7 repelling beads joined by 7 springs

Classical beads a to g move in three dimensions. Each of the springs ab, bc, cd, ce, cf, cg, fg has the energy r²/2, and each of the 21 pairs of beads adds 1/r, r being their distance. Springs can cross. Enclose the lowest energy E₀.

Bounds are rounded outwards (lower ones down, upper ones up), the best c down, and energies in other dimensions up. Unless stated otherwise, gaps come from the printed bounds.

For any w > 0, 1/r ≥ m(w) − wr²/2 with m = (3/2)w^(1/3), and equality at w = 1/r³. Giving each pair a weight w leaves Σ m(w) plus a quadratic form in the positions, with the matrix Ω = L − L(w), where L is the springs' graph Laplacian and L(w) that of the weights. So Ω ⪰ 0 proves E₀ ≥ Σ m(w).

Equal weights. The degrees are 1, 2, 5, 1, 1, 2, 2, and det(λ − L) = λ(λ − 1)²(λ − 3)(λ³ − 9λ² + 19λ − 7). Its lowest nonzero root, 0.46593, must cover the eigenvalue 7w of L(w), so w = 0.06656 (rounded down) and E₀ ≥ 12.76.

Paths. There are 7, 10, 4 pairs at graph distances D = 1, 2, 3. Try w = c/D³. By Cauchy–Schwarz a pair's r² is at most D times the sum of r² along a shortest path, so it loads each spring there by c/D², shared equally among such paths. The loads, divided by c, are
bc: 1 + 5/4 + 4/9 = 2.6944
cd ce: 1 + 4/4 + 1/9 = 2.1111
cf cg: 1 + 3/4 + 1/9 = 1.8611
ab: 1 + 1/4 + 4/9 = 1.6944
fg: 1
Loads up to 1 keep Ω ⪰ 0, so c ≈ 0.3711. The unrounded c gives m ≈ 1.0780, 0.5390, 0.3593 and E₀ ≥ 14.37. Testing Ω directly allows c = 0.4954, for 15.82.

Free weights. E is convex in the Gram matrix of the beads, so its minimum in 6 dimensions is easy to find, and its unrounded distances give the best w, here rounded down.
pairs | D | r | w | m | r in 3D
ab | 1 | 1.180 | 0.608 | 1.2707 | 1.18
bc | 1 | 1.526 | 0.281 | 0.9825 | 1.53
cd ce | 1 | 1.330 | 0.425 | 1.1278 | 1.33
cf cg | 1 | 1.245 | 0.518 | 1.2047 | 1.25
fg | 1 | 0.972 | 1.08 | 1.5390 | 0.95
ac | 2 | 2.706 | 0.0504 | 0.5541 | 2.71
bd be | 2 | 2.255 | 0.0871 | 0.6649 | 2.26
bf bg | 2 | 2.394 | 0.0728 | 0.6263 | 2.38
de | 2 | 2.000 | 0.124 | 0.7480 | 1.93
df dg ef eg | 2 | 2.122 | 0.104 | 0.7054 | 1.94–2.36
ad ae | 3 | 3.294 | 0.0279 | 0.4549 | 3.30
af ag | 3 | 3.488 | 0.0235 | 0.4296 | 3.47
Ω has the diagonal 0.239, 0.791, 2.783, 0.128, 0.128, 0.098, 0.098, and exact elimination finds only the positive pivots 0.239, 0.148, 0.03, 0.003, 0.002, 0.009. So E₀ ≥ 16.932. Weights of 14 digits (<0.01 s) give 16.949, and with the best of 150 descents in 3D,
16.949 ≤ E₀ ≤ 16.981.

Relative to the upper bound, the gap is 25% with equal weights, 15% with paths, 6.8% with the best c and 0.19% with free weights. The relaxed optimum spans 4 dimensions (numerically), with Σx² = 9.89, 3.11, 2.00, 0.473 along its principal axes. The trial has Σx² = 9.81, 3.39, 2.31. Of the gap, from unrounded values, 0.4% is the quadratic form Ω, and the tangents lose 99.6%, led by the rows of df (93.7%), de (3.4%) and fg (1.9%). The best energies found in 1D (19.967) and in 2D (17.217) obey the same bound.